Which solvable potential comes closest to a charge with two screening lengths in five dimensions?

In the continuum in five dimensions, H = −½∇² + V(r) in atomic units, with V(r) = −(12e^(−r) + 10e^(−4r))/r. With n radial nodes, bound the levels (n = 0, ℓ = 0), (n = 0, ℓ = 1) and (n = 1, ℓ = 0) by pointwise comparison with solvable potentials. Errors, in brackets, are relative to the binding energy.

Bounds are rounded outwards (lower ones down, upper ones up). Errors and the gap come from the printed numbers.

Let U be V plus the centrifugal term. If U − W ≥ c everywhere, min–max puts each level above c plus W's level, and U − W ≤ c puts it below. Each c is proved in interval arithmetic, for rounded parameters. Only some of the forms tried are listed. On each side the last is the best, leaving aside any that barely improves on a simpler one. Errors are measured from the middle of the node count's interval.

For n = 0, ℓ = 0, U = −(12e^(−r) + 10e^(−4r))/r + 1/r², and a validated node count gives −23.553 < E < −23.552.
- The Eckart form, W = ½[s(s − 1)α²/sinh²(αr) − bα coth(αr)], has the level ½[−b²/(2n + 2s)² − α²(n + s)²] if b > 2α(n + s)². With α = 2.4, s = 1.98 and b = 42.3: W = 5.588352/sinh²(2.4r) − 50.76 coth(2.4r) and U − W ≥ 44.62, tightest at r ≈ 0.28. Adding ½[−(42.3/3.96)² − 4.752²] ≈ −68.341 gives E ≥ −23.73 (0.75%).
- The Coulomb form, W = ½[s(s − 1)/r² − b/r], has the level ½[−b²/(2n + 2s)²]. With s = 2 and b = 39.7: W = 1/r² − 19.85/r and U − W ≤ 27.67, tightest at r ≈ 0.20. Adding ½[−(39.7/4)²] ≈ −49.25 gives E ≤ −21.5 (8.7%).
- Eckart, with α = 1.8, s = 2 and b = 41.5: W = 3.24/sinh²(1.8r) − 37.35 coth(1.8r) and U − W ≤ 37.657, tightest at r ≈ 0.20. Adding ½[−(41.5/4)² − 3.6²] ≈ −60.300 gives E ≤ −22.64 (3.9%).
- From above, the search found no gain from moving s away from 2 in the Coulomb form.
The gap is 4.6%. This is how far the two best curves lie from U:
r | 0.076 | 0.14 | 0.24 | 0.38 | 0.57
probability inside r | 2% | 15% | 50% | 85% | 98%
Eckart, below | 0.33 | 0.12 | 0.02 | 0.12 | 0.90
Eckart, above | 5.28 | 0.57 | 0.13 | 1.16 | 2.11

For n = 0, ℓ = 1, U = −(12e^(−r) + 10e^(−4r))/r + 3/r², and a validated node count gives −1.244 < E < −1.243.
- Eckart, with α = 1.4, s = 2.65 and b = 27.2: W = 4.28505/sinh²(1.4r) − 19.04 coth(1.4r) and U − W ≥ 18.706, tightest at r ≈ 0.32. Adding ½[−(27.2/5.3)² − 3.71²] ≈ −20.051 gives E ≥ −1.35 (8.6%).
- Eckart, with α = 1.4, s = 3 and b = 34: W = 5.88/sinh²(1.4r) − 23.8 coth(1.4r) and U − W ≤ 23.944, tightest at r ≈ 0.56 and 3.3. Adding ½[−(34/6)² − 4.2²] ≈ −24.876 gives E ≤ −0.93 (25%).

For n = 1, ℓ = 0, U = −(12e^(−r) + 10e^(−4r))/r + 1/r², and a validated node count gives −2.845 < E < −2.844.
- Eckart, with α = 1.6, s = 1.88 and b = 36.9: W = 2.117632/sinh²(1.6r) − 29.52 coth(1.6r) and U − W ≥ 28.001, tightest at r ≈ 0.85. Adding ½[−(36.9/5.76)² − 4.608²] ≈ −31.137 gives E ≥ −3.14 (10%).
- Eckart, with α = 1.4, s = 2 and b = 36.2: W = 1.96/sinh²(1.4r) − 25.34 coth(1.4r) and U − W ≤ 25.365, tightest at r ≈ 0.42 and 5.3. Adding ½[−(36.2/6)² − 4.2²] ≈ −27.021 gives E ≤ −1.65 (42%).

By these comparisons, the step from (n = 1, ℓ = 0) up to (n = 0, ℓ = 1) is between 0.3 and 2.3, which proves their order.